TM gap above band 4 of a rectangular photonic crystal of round rods, with plane group p2gg

Light in the plane of an infinite crystal obeys −∇²E = (2πν)² εE, for the field perpendicular to the plane, where ν is 1 over the vacuum wavelength. The cell is spanned by perpendicular vectors of lengths 1 and 1.5. With centres in fractional coordinates, ε = 9 in discs of radius 0.1 centred at (0.05, 0.85), (0.45, 0.35), (0.55, 0.65) and (0.95, 0.15); and ε = 1 elsewhere. Bound max ν₄(k) and min ν₅(k) over the Brillouin zone.

Bounds, including that on |k|, are rounded outwards (lower ones down, upper ones up). So are the percentages that bound gap/midgap, which come from the printed bounds on ν.

Wave vectors are listed in the reciprocal basis, so exp(2πi G·r) is periodic for integers G = (h, j), and |G|² = h² + (4/9)j². The discs fill f = 4×π×0.1²/1.5 ≈ 0.08378 of the cell. So ε has mean 1.670 and Fourier coefficients 8 × f F S, where F = 2J₁(x)/x at x = 2π|G| × radius, and S is the mean of exp(−2πi G·r) over the centres. These are the first few, with each entry calculated from unrounded values:

G | G² | x | F | S | coefficient
(0, 1) | 4/9 | 0.42 | 0.978 | 0 | 0
(1, 0) | 1 | 0.63 | 0.951 | 0 | 0
(1, 1) | 13/9 | 0.76 | 0.930 | 0.559 | 0.349
(0, 2) | 16/9 | 0.84 | 0.915 | −0.309 | −0.189
(1, 2) | 25/9 | 1.05 | 0.869 | 0.294 | 0.171
(2, 0) | 4 | 1.26 | 0.815 | 0.809 | 0.442
(0, 3) | 4 | 1.26 | 0.815 | 0 | 0

Write [g] for a function's matrix in the kept plane waves. Ritz's method, with [ε], gives upper bounds. By Cauchy–Schwarz, multiplication by a positive g is at least the operator that is [1/g]⁻¹ on those waves and 0 on the rest. Apply that to g = c − ε, with a constant c > 9. The omitted waves then decouple and see ε = c. So replacing [ε] by c − [1/g]⁻¹ gives lower bounds, so long as each omitted wave has |k + G|² ≥ cν².

Symmetry and time reversal leave 1/4 of the zone, a quadrilateral with corners Γ = (0, 0), Y = (0, 1/2), X = (1/2, 0) and S = (1/2, 1/2). There |k| ≤ 0.601, so c = (least omitted |G| − 0.601)²/0.9², rounded down, serves up to ν = 0.9. Where a coarse search puts the edges:

waves | next G² | c | ν₄ at Γ | ν₅ at (3/8, 0) | time
15 | 4 | 2.41 | ≤ 0.656, no lower bound | ≤ 0.713, no lower bound | 3 ms
47 | 97/9 | 8.88 | ≤ 0.618, no lower bound | ≤ 0.707, no lower bound | 4 ms
133 | 256/9 | 27.6 | [0.5953, 0.6051] | [0.6984, 0.7033] | 24 ms
349 | 676/9 | 80.3 | [0.6025, 0.6046] | [0.70172, 0.70249] | 0.2 s

With 349 waves, the symmetry points and corners have:

k | vacuum ν² | ν₄ | ν₅
Γ | 0, 4/9 (×2), 1 (×2) | [0.602, 0.605] | [0.774, 0.776]
Y | 1/9 (×2), 1 (×2), 10/9 (×4) | [0.571, 0.574] | [0.838, 0.840]
X | 1/4 (×2), 25/36 (×4) | [0.530, 0.533] | [0.720, 0.722]
S | 13/36 (×4), 5/4 (×4) | [0.476, 0.478] | [0.756, 0.758]

The quadratic form is convex in k. So on a triangle, the top Ritz value in the centre's four lowest states is greatest at a corner, and bounds ν₄ from above. Five triangles give ν₄ ≤ 0.6249:

corners | its ν there
Γ, Y, (1/4, 1/4) | 0.6217, 0.5926, 0.5881
Γ, (1/4, 0), (1/4, 1/4) | 0.6232, 0.5858, 0.5838
(1/4, 0), X, (1/4, 1/4) | 0.5866, 0.5511, 0.5804
(1/4, 1/4), Y, S | 0.5764, 0.6249, 0.5134
(1/4, 1/4), X, S | 0.5853, 0.5680, 0.4947

For ν₅, take the lower-bound form, replace it by its tangent in k at the centre, and add a large penalty, of rank four, on its own four lowest states there. The least eigenvalue is then at most ν₅², and concave in k, so it's least at a corner. Five triangles give ν₅ ≥ 0.6786:

corners | its ν there
Γ, Y, (1/4, 1/4) | 0.7397, 0.8163, 0.7132
Γ, (1/4, 0), (1/4, 1/4) | 0.7524, 0.7028, 0.7159
(1/4, 0), X, (1/4, 1/4) | 0.6996, 0.6814, 0.7160
(1/4, 1/4), Y, S | 0.7298, 0.8012, 0.6962
(1/4, 1/4), X, S | 0.7102, 0.6786, 0.7268

Now bisect the worst cell repeatedly, each half keeping its parent's bound if that is better.

triangles | max ν₄ ≤ | min ν₅ ≥ | gap/midgap ≥ | time
2 + 2 | 0.6762 | 0.6333 | not proved | 0.2 s
5 + 5 | 0.6249 | 0.6786 | 8.2% | 0.6 s
20 + 20 | 0.6049 | 0.7000 | 14.5% | 2.6 s
80 + 80 | 0.6046 | 0.7014 | 14.8% | 12 s

So 0.6046 < ν < 0.7014 has no TM mode. Conversely ν₄ ≥ 0.6025 at Γ and ν₅ ≤ 0.7022 at (23/64, 0), which encloses both edges and limits the ratio to 15.3%. Before rounding, the cutoff's uncertainty in those two levels makes up nearly all of the enclosures' combined width. Those two Ritz states hold 88% and 14% of their electric energy where ε = 9.

TE modes fill this gap: band 3 runs from below 0.58 at S to above 0.889 at Y.

With 147 waves and other sizes:

radius | max ν₄ | min ν₅
0.085 | [0.642, 0.662] | [0.712, 0.719]
0.095 | [0.606, 0.622] | [0.702, 0.709]
0.105 | [0.575, 0.590] | [0.689, 0.697]
0.115 | [0.549, 0.563] | [0.674, 0.683]

Raising ε anywhere lowers every frequency, so 0.662 < ν < 0.674 stays free of TM modes even if each radius errs independently by up to 0.015.